Symmetry sectors of the spin-1/2 XXZ model on a graph of six sites and eleven bonds

The bonds ⟨ij⟩ are 1–2, 2–3, 2–4, 2–5, 2–6, 3–4, 3–5, 3–6, 4–5, 4–6, 5–6. H = Σ J [SᵢˣSⱼˣ + SᵢʸSⱼʸ + Δ SᵢᶻSⱼᶻ], in the sector whose total Sᶻ is N below its maximum. Enclose the lowest eigenvalue E₀, and find its symmetry, for
  (a) N = 3; J = 4; Δ = 1
  (b) N = 3; J = 4; Δ = −2
  (c) N = 3; J = 4; Δ = 3

The distance from E₀ to the levels of any other sector is rounded down.

(a) Split the 20 states by their signs under the site swap (3 4)(5 6), the site swap (3 5)(4 6) and ↑ ↔ ↓. In a sector, the amplitudes of a few configurations fix the rest, and each row below gives Hψ at one of them.

Sector (+ + +), on ↓↓↓↑↑↑, ↓↑↓↓↑↑, ↓↑↓↑↓↑, ↓↑↓↑↑↓: [[5, 2, 2, 2], [4, −1, 4, 4], [4, 4, −1, 4], [4, 4, 4, −1]]. Its characteristic polynomial is x⁴ − 2x³ − 84x² − 190x + 275 = (x − 11)(x − 1)(x + 5)². The lowest root is −5.

Sector (+ + −), on ↓↓↓↑↑↑, ↓↑↓↓↑↑, ↓↑↓↑↓↑, ↓↑↓↑↑↓: [[5, 2, 2, 2], [4, −5, 4, 4], [4, 4, −5, 4], [4, 4, 4, −5]]. Its polynomial is x⁴ + 10x³ − 72x² − 810x − 729 = (x − 9)(x + 1)(x + 9)². The lowest root is −9.

Sector (+ − +), on ↓↓↓↑↑↑, ↓↑↓↓↑↑: [[−3, 2], [4, −5]]. Its polynomial is x² + 8x + 7 = (x + 1)(x + 7). The lowest root is −7.

Sector (+ − −), on ↓↓↓↑↑↑, ↓↑↓↓↑↑: [[−3, 2], [4, −1]]. Each diagonal entry, less the sizes of the rest of its row, gives the start of a Gershgorin disc: −5, −5. So no level is below −5.

Sector (− + +), on ↓↓↓↑↑↑, ↓↑↓↑↓↑: [[−3, 2], [4, −5]]. Its polynomial is that of (+ − +).

Sector (− + −), on ↓↓↓↑↑↑, ↓↑↓↑↓↑: [[−3, 2], [4, −1]]. Gershgorin's discs start at −5, −5. So no level is below −5.

Sector (− − +), on ↓↓↓↑↑↑, ↓↑↓↑↑↓: [[−3, 2], [4, −5]]. Its polynomial is that of (+ − +).

Sector (− − −), on ↓↓↓↑↑↑, ↓↑↓↑↑↓: [[−3, 2], [4, −1]]. Gershgorin's discs start at −5, −5. So no level is below −5.

So E₀ = −9, in sector (+ + −). Every level of the other sectors is at least 2.00 higher. A bound from the fully symmetric sector alone would have been false.

(b) Split the 20 states by their signs under the site swap (3 4)(5 6), the site swap (3 5)(4 6) and ↑ ↔ ↓.

Sector (+ + +), on ↓↓↓↑↑↑, ↓↑↓↓↑↑, ↓↑↓↑↓↑, ↓↑↓↑↑↓: [[8, 2, 2, 2], [4, 8, 4, 4], [4, 4, 8, 4], [4, 4, 4, 8]]. Its polynomial is x⁴ − 32x³ + 312x² − 1216x + 1664 = (x − 4)²(x² − 24x + 104). The factor x² − 24x + 104 first vanishes at 12 − 2√10 ≈ 5.68. The lowest root is 4.

Sector (+ + −), on ↓↓↓↑↑↑, ↓↑↓↓↑↑, ↓↑↓↑↓↑, ↓↑↓↑↑↓: [[8, 2, 2, 2], [4, 4, 4, 4], [4, 4, 4, 4], [4, 4, 4, 4]]. Its polynomial is x⁴ − 20x³ + 72x² = x²(x² − 20x + 72). The factor x² − 20x + 72 first vanishes at 10 − 2√7 ≈ 4.71. The lowest root is 0.

Sector (+ − +), on ↓↓↓↑↑↑, ↓↑↓↓↑↑: [[0, 2], [4, 4]]. Its polynomial is x² − 4x − 8. The lowest root is 2 − 2√3 ≈ −1.4641.

Sector (+ − −), on ↓↓↓↑↑↑, ↓↑↓↓↑↑: [[0, 2], [4, 8]]. Its polynomial is x² − 8x − 8. The lowest root is 4 − 2√6 ≈ −0.8990.

Sector (− + +), on ↓↓↓↑↑↑, ↓↑↓↑↓↑: [[0, 2], [4, 4]]. Its polynomial is that of (+ − +).

Sector (− + −), on ↓↓↓↑↑↑, ↓↑↓↑↓↑: [[0, 2], [4, 8]]. Its polynomial is that of (+ − −).

Sector (− − +), on ↓↓↓↑↑↑, ↓↑↓↑↑↓: [[0, 2], [4, 4]]. Its polynomial is that of (+ − +).

Sector (− − −), on ↓↓↓↑↑↑, ↓↑↓↑↑↓: [[0, 2], [4, 8]]. Its polynomial is that of (+ − −).

So E₀ = 2 − 2√3 ≈ −1.4641, in sectors (+ − +), (− + +) and (− − +). Every level of the other sectors is at least 0.56 higher. A bound from the fully symmetric sector alone would have been false.

(c) Split the 20 states by their signs under the site swap (3 4)(5 6), the site swap (3 5)(4 6) and ↑ ↔ ↓.

Sector (+ + +), on ↓↓↓↑↑↑, ↓↑↓↓↑↑, ↓↑↓↑↓↑, ↓↑↓↑↑↓: [[3, 2, 2, 2], [4, −7, 4, 4], [4, 4, −7, 4], [4, 4, 4, −7]]. Its polynomial is x⁴ + 18x³ + 12x² − 946x − 2541 = (x − 7)(x + 3)(x + 11)². The lowest root is −11.

Sector (+ + −), on ↓↓↓↑↑↑, ↓↑↓↓↑↑, ↓↑↓↑↓↑, ↓↑↓↑↑↓: [[3, 2, 2, 2], [4, −11, 4, 4], [4, 4, −11, 4], [4, 4, 4, −11]]. Its polynomial is x⁴ + 30x³ + 192x² − 990x − 7425 = (x + 15)²(x² − 33). The factor x² − 33 first vanishes at −√33 ≈ −5.74. The lowest root is −15.

Sector (+ − +), on ↓↓↓↑↑↑, ↓↑↓↓↑↑: [[−5, 2], [4, −11]]. Its polynomial is x² + 16x + 47. The lowest root is −8 − √17 ≈ −12.1231.

Sector (+ − −), on ↓↓↓↑↑↑, ↓↑↓↓↑↑: [[−5, 2], [4, −7]]. Gershgorin's discs start at −7, −11. So no level is below −11.

Sector (− + +), on ↓↓↓↑↑↑, ↓↑↓↑↓↑: [[−5, 2], [4, −11]]. Its polynomial is that of (+ − +).

Sector (− + −), on ↓↓↓↑↑↑, ↓↑↓↑↓↑: [[−5, 2], [4, −7]]. Gershgorin's discs start at −7, −11. So no level is below −11.

Sector (− − +), on ↓↓↓↑↑↑, ↓↑↓↑↑↓: [[−5, 2], [4, −11]]. Its polynomial is that of (+ − +).

Sector (− − −), on ↓↓↓↑↑↑, ↓↑↓↑↑↓: [[−5, 2], [4, −7]]. Gershgorin's discs start at −7, −11. So no level is below −11.

So E₀ = −15, in sector (+ + −). Every level of the other sectors is at least 2.87 higher. A bound from the fully symmetric sector alone would have been false.